Casimir bounds for a Heisenberg magnet in a field on a graph of eight sites and eight bonds

Site i has spin sᵢ and spin vector Sᵢ (ħ = 1). Enclose the lowest eigenvalue E₀ of
  H = S₁·S₂ + S₂·S₃ + S₂·S₄ + S₃·S₅ + S₄·S₆ + S₅·S₇ + S₆·S₇ + S₇·S₈ − 2Σᵢ Sᵢᶻ, with all spins 1

Bounds are rounded outwards (lower ones down, upper ones up). Percentages come from the rounded numbers as printed.

Giving each term its own lowest eigenvalue, E₀ ≥ −32. Larger blocks can do better, and the addition of angular momenta solves some of them.

If the spins of two groups of sites add up to p ≥ q, the scalar product of their spin vectors is at least −q(p + 1). Two groups of sites whose spins add up to p and q have, at total spin S, a scalar product of at least [S(S+1) − p(p+1) − q(q+1)]/2. When a block's field μ equals one of its allowed values of S, S(S+1)/2 − μS is least there. Allowing single bonds to take shares of the field, write H as the sum of the left sides in
  −S₁ᶻ ≥ −1
  −S₈ᶻ ≥ −1
  S₁·S₂ − (S₁ + S₂)ᶻ ≥ (2 − 2·2)/2 − 1 = −2
  S₂·S₃ ≥ −1·2 = −2
  S₂·S₄ − (S₂ + S₄)ᶻ ≥ −2
  S₃·S₅ − 2(S₃ + S₅)ᶻ ≥ (6 − 2·2)/2 − 4 = −3
  S₄·S₆ − (S₄ + S₆)ᶻ ≥ −2
  S₅·S₇ ≥ −2
  S₆·S₇ − (S₆ + S₇)ᶻ ≥ −2
  S₇·S₈ − (S₇ + S₈)ᶻ ≥ −2
The shared terms add up: −1 − 1 = −2 for S₁ᶻ, S₈ᶻ, S₂ᶻ, S₄ᶻ, S₆ᶻ, S₇ᶻ; −1·2 = −2 for S₃ᶻ, S₅ᶻ. So E₀ ≥ −19.

Allowing stars (a site with some of its neighbours), write H as the sum of the left sides in
  S₃·S₅ − (S₃ + S₅)ᶻ ≥ −2
  S₄·S₆ − (S₄ + S₆)ᶻ ≥ −2
  (1/2)[S₂·(S₁ + S₃) − 2(S₁ + S₂ + S₃)ᶻ] ≥ (1/2)[(6 − 2 − 6)/2 − 4] = −5/2
  (1/2)[S₂·(S₁ + S₄) − 2(S₁ + S₂ + S₄)ᶻ] ≥ −5/2
  (1/2)S₂·(S₃ + S₄) ≥ −(1/2)·1·3 = −3/2
  (1/2)S₇·(S₅ + S₆) ≥ −3/2
  (1/2)[S₇·(S₅ + S₈) − 2(S₅ + S₇ + S₈)ᶻ] ≥ −5/2
  (1/2)[S₇·(S₆ + S₈) − 2(S₆ + S₇ + S₈)ᶻ] ≥ −5/2
Here −1 − (1/2)·2 = −2 for S₃ᶻ, S₅ᶻ, S₄ᶻ, S₆ᶻ; 1/2 + 1/2 = 1 for S₁·S₂, S₂·S₃, S₂·S₄, S₅·S₇, S₆·S₇, S₇·S₈; −(1/2)·2 − (1/2)·2 = −2 for S₂ᶻ, S₁ᶻ, S₇ᶻ, S₈ᶻ. So E₀ ≥ −17.

For an upper bound, take the state with
  S₁ + S₃ + S₄ (spin 3) and S₂ coupled to spin 2 up, with scalar product −4 and ⟨S₁ᶻ⟩ = ⟨S₃ᶻ⟩ = ⟨S₄ᶻ⟩ = 8/9, ⟨S₂ᶻ⟩ = −2/3
  S₅ + S₆ + S₈ (spin 3) and S₇ coupled to spin 2 up, with scalar product −4 and ⟨S₅ᶻ⟩ = ⟨S₆ᶻ⟩ = ⟨S₈ᶻ⟩ = 8/9, ⟨S₇ᶻ⟩ = −2/3
In a group of sites at its largest spin p, Sᵢ acts as sᵢ/p times the group's spin, and an inner bond gives sᵢsⱼ. The moments follow from a rule: if spins p and q are coupled to total spin S with Sᶻ = S, the first has the mean z component [S(S+1) + p(p+1) − q(q+1)]/(2S + 2). A bond between separate factors of the state gives ⟨Sᵢᶻ⟩⟨Sⱼᶻ⟩. This gives ⟨H⟩ = −4/3 − 4/3 − 4/3 + (8/9)·(8/9) + (8/9)·(8/9) − 4/3 − 4/3 − 4/3 − 2·4 = −1168/81 ≤ −14.4197.

Hence −17 ≤ E₀ ≤ −14.4197, a gap of 18% of the trial energy's depth below the spectrum's mean (at 0). Numerically (uncertified) E₀ ≈ −15.0025, so the lower bound has 77% of the slack.